Weighted clusters for the spin-1 Heisenberg model on a six-coordinated trigonal net, J = (1, 1, 1)

Spins 1 sit on an infinite six-coordinated trigonal net. Its 3D cell has three sites (A1 to A3), and A1(1,0,0) is A1 shifted by (1,0,0) cells. Each cell's nine bonds form three symmetry classes:
class 1, J₁ = 1: A1–A2, A1–A3, A2–A3 (making triangles)
class 2, J₂ = 1: A1–A1(1,0,0), A2–A2(0,0,1), A3–A3(0,1,0) (making chains)
class 3, J₃ = 1: A1–A2(−1,1,−1), A1–A3(−1,1,1), A2–A3(1,1,1) (making chains)
H = Σ J Sᵢ·Sⱼ counts each bond once, with ħ = 1. Bound the ground-state energy per site, e.

Bounds are rounded outwards (lower ones down, upper ones up). Unless stated otherwise, gaps and percentages come from the printed numbers.

Let c₁, c₂, c₃ be the means of ⟨S·S⟩ over each class. Then e = c₁ + c₂ + c₃. Adding angular momenta shows 2c₁ + 2c₂ + 2c₃ ≥ −7 on a six-arm star (A1, A2, A3, A1(1,0,0), A1(−1,0,0), A2(−1,1,−1), A3(−1,1,1)). Multiplying by 0.5 gives e ≥ −3.5000.

Any state bounds e from above. These repeat a unit along the given cell vectors, perhaps with commuting or disjoint gates on top, so that interval arithmetic can evaluate them on the infinite lattice.
optimized unit | repeated by | e ≤
twelve unentangled spins | (1,1,1) (1,−1,1) (1,−1,−1) | −2 + 10⁻⁶
twelve spins with 36 commuting gates exp(−iθSᶻSᶻ), one a bond, in local axes | (1,1,1) (1,−1,1) (1,−1,−1) | −2.2558
one 9-site and one 3-site cluster | (1,1,1) (1,−1,1) (1,−1,−1) | −2.0988
one 7-site, two 6-site and one 5-site cluster joined by six 3-site and three 2-site gates | (2,0,0) (0,2,0) (0,0,2) | −2.1665

For Anderson's cluster bound, spread one cell's total couplings, 3 for c₁, 3 for c₂ and 3 for c₃, over the matching terms in a cluster, to make an operator W. Averaged over its symmetry copies, ⟨W⟩ = 3e in the ground state, so e ≥ λ/3 for its lowest eigenvalue λ. The weights can be tuned, and other terms added with weights that cancel over equivalent places, since neither changes that average. These are five of 36 clusters tried with tuned weights, each the best trade-off of bound and simplicity in its size range, except IV, picked as a weaker contrast:
I, A1 with four of its six neighbours: A1, A2, A3, A3(−1,1,1), A1(−1,0,0)
II, A1 with five of its six neighbours: A1, A2, A3, A3(−1,1,1), A1(−1,0,0), A1(1,0,0)
III, a pentagon with three of its 19 neighbours: A1, A1(1,0,0), A3(0,1,1), A2(−1,0,0), A1(−1,0,0), A2, A3, A3(−1,1,1)
IV, a class-2 bond with six of its ten neighbours: A1, A1(1,0,0), A2, A3, A3(1,0,0), A2(1,0,0), A3(0,1,1), A2(0,1,−1)
V, a class-1 triangle with six of its twelve neighbours: A1, A2, A3, A1(1,0,0), A2(0,0,−1), A3(0,1,0), A1(1,−1,1), A2(−1,−1,−1), A3(−1,1,1)

The table has certified lower bounds on e, with the number of free weights in brackets. The gap is from a row's best bound to the best trial state's energy, relative to that energy's magnitude, 2.2558.
cluster | sites | bonds by class | equal weights | tuned weights | added pair terms | added four-site terms | gap | seconds
I | 5 | 3+1+1 | −3.6667 | −3.4830 (2) | −3.4538 (4) | none free | 53% | 0.1
II | 6 | 3+2+1 | −3.4094 | −3.2786 (3) | −3.2432 (6) | none free | 44% | 0.1
III | 8 | 4+2+3 | −3.2654 | −3.1096 (6) | −2.9681 (18) | −2.9655 (21) | 31% | 2
IV | 8 | 6+1+2 | −3.4505 | −3.2786 (6) | −3.2432 (12) | none free | 44% | 1
V | 9 | 3+3+3 | −3.4230 | none free | none free | not run | 52% | 1
On III, tuned weights close 15% of the gap from −3.2654, added pair terms 14% and added four-site terms 0.26%. The 8 sites of III beat the 9 of V by 0.4575.

Number the sites of III from 1 to 8. Each row's terms share its weight evenly.
for | terms | equal weight | mean in a ground state of that W | tuned weight
c₁ | 1–6 | 0.75 | 0.000 | 1.07
c₁ | 1–7 | 0.75 | 0.000 | 1.07
c₁ | 4–5 | 0.75 | −1.196 | 0.35
c₁ | 6–7 | 0.75 | −2.000 | 0.51
c₂ | 1–2 | 1.5 | −1.207 | 1.61
c₂ | 1–5 | 1.5 | −1.238 | 1.39
c₃ | 1–8 | 1 | −1.218 | 1.34
c₃ | 2–3 | 1 | −1.283 | 0.87
c₃ | 3–4 | 1 | −1.232 | 0.79
Equal weights let c₁ be −2.000 on 6–7 but 0.000 on the equivalent 1–7. Tuning gives these two terms the weights 0.51 and 1.1, and both means become −0.672 in a mixture of the tuned W's lowest states. For total Sᶻ = 1, 2, 3, 4, 5, W's lowest levels are −9.3298, −9.3298, −9.3298, −9.3277, −7.7489, and no other sector goes below the least of them. With these rounded weights, interval Cholesky factorization proves W ≥ −9.3299, so e ≥ −3.1100. The table's −3.1096 comes from a separate certificate, with the weights tuned to seven decimals.

That optimum still tells apart operators that the lattice makes equivalent. Added terms equalize the sets (a), (b) and (c) in turn, each the best of up to four tried, using five of the twelve further free weights.
set | added terms | mean just before its turn | weight
(a) | S·S on 1–3 | 0.527 | −0.73
(a) | S·S on 5–8 | 0.931 | 0.73
(b) | (S·S)² on 1–6 | 1.600 | 0.06
(b) | (S·S)² on 1–7 | 1.600 | 0.29
(b) | (S·S)² on 4–5 | 1.337 | −0.16
(b) | (S·S)² on 6–7 | 1.000 | −0.19
(c) | S·S on 1–4 | −0.122 | −0.41
(c) | S·S on 2–6 | 0.497 | 0.41
The nine earlier weights are now 1.39, 1.16, 0.08, 0.37, 1.44, 1.56, 1.7, 0.54, 0.76. With this rounding, W ≥ −8.9443, so e ≥ −2.9815, a gain of 0.1285. With unrounded weights, the three steps bring 32%, 42% and 26% of the gain. The table's −2.9681 comes from a separate certificate, with all 18 free weights tuned to seven decimals.

The best lower bound is the table's entry for III with added four-site terms, whose certificate isn't printed. So −2.9655 ≤ e ≤ −2.2558, which is 0.2558 to 0.9655 below the unentangled state's −2. Diagonalizing 9 sites with periods (1,1,−1) (1,0,1) (0,1,1) gives an uncertified −2.0000, which the upper bound rules out for the infinite lattice.
uncertified mean | optimum of cluster III | best trial state | difference × coefficient in e
c₁ | −0.6238 | −0.5558 | 0.0680
c₂ | −1.0846 | −1.1362 | −0.0516
c₃ | −1.2570 | −0.5639 | 0.6931
The last column adds up to 0.7095, which differs from cluster III's gap of 0.7097 owing to rounding.

Retuning cluster III, without added terms, at other values of J₂ gives these bounds, beside its uncertified means:
J₂ | e ≥ | c₁ | c₂ | c₃
0.25 | −2.3984 | −0.78 | −0.58 | −1.47
0.5 | −2.5839 | −0.74 | −0.88 | −1.40
0.75 | −2.8289 | −0.70 | −1.06 | −1.33
1.25 | −3.4128 | −0.64 | −1.25 | −1.21
1.5 | −3.7308 | −0.62 | −1.30 | −1.17
2 | −4.3957 | −0.59 | −1.36 | −1.09
Used as a trial state at another J₂, the original ground state has energy e + (c₂)(J₂ − 1), which can't be below that row's bound. Since e ≤ −2.2558, J₂ = 0.25 gives c₂ ≤ (−2.3984 + 2.2558)/(−0.75) ≤ 0.191.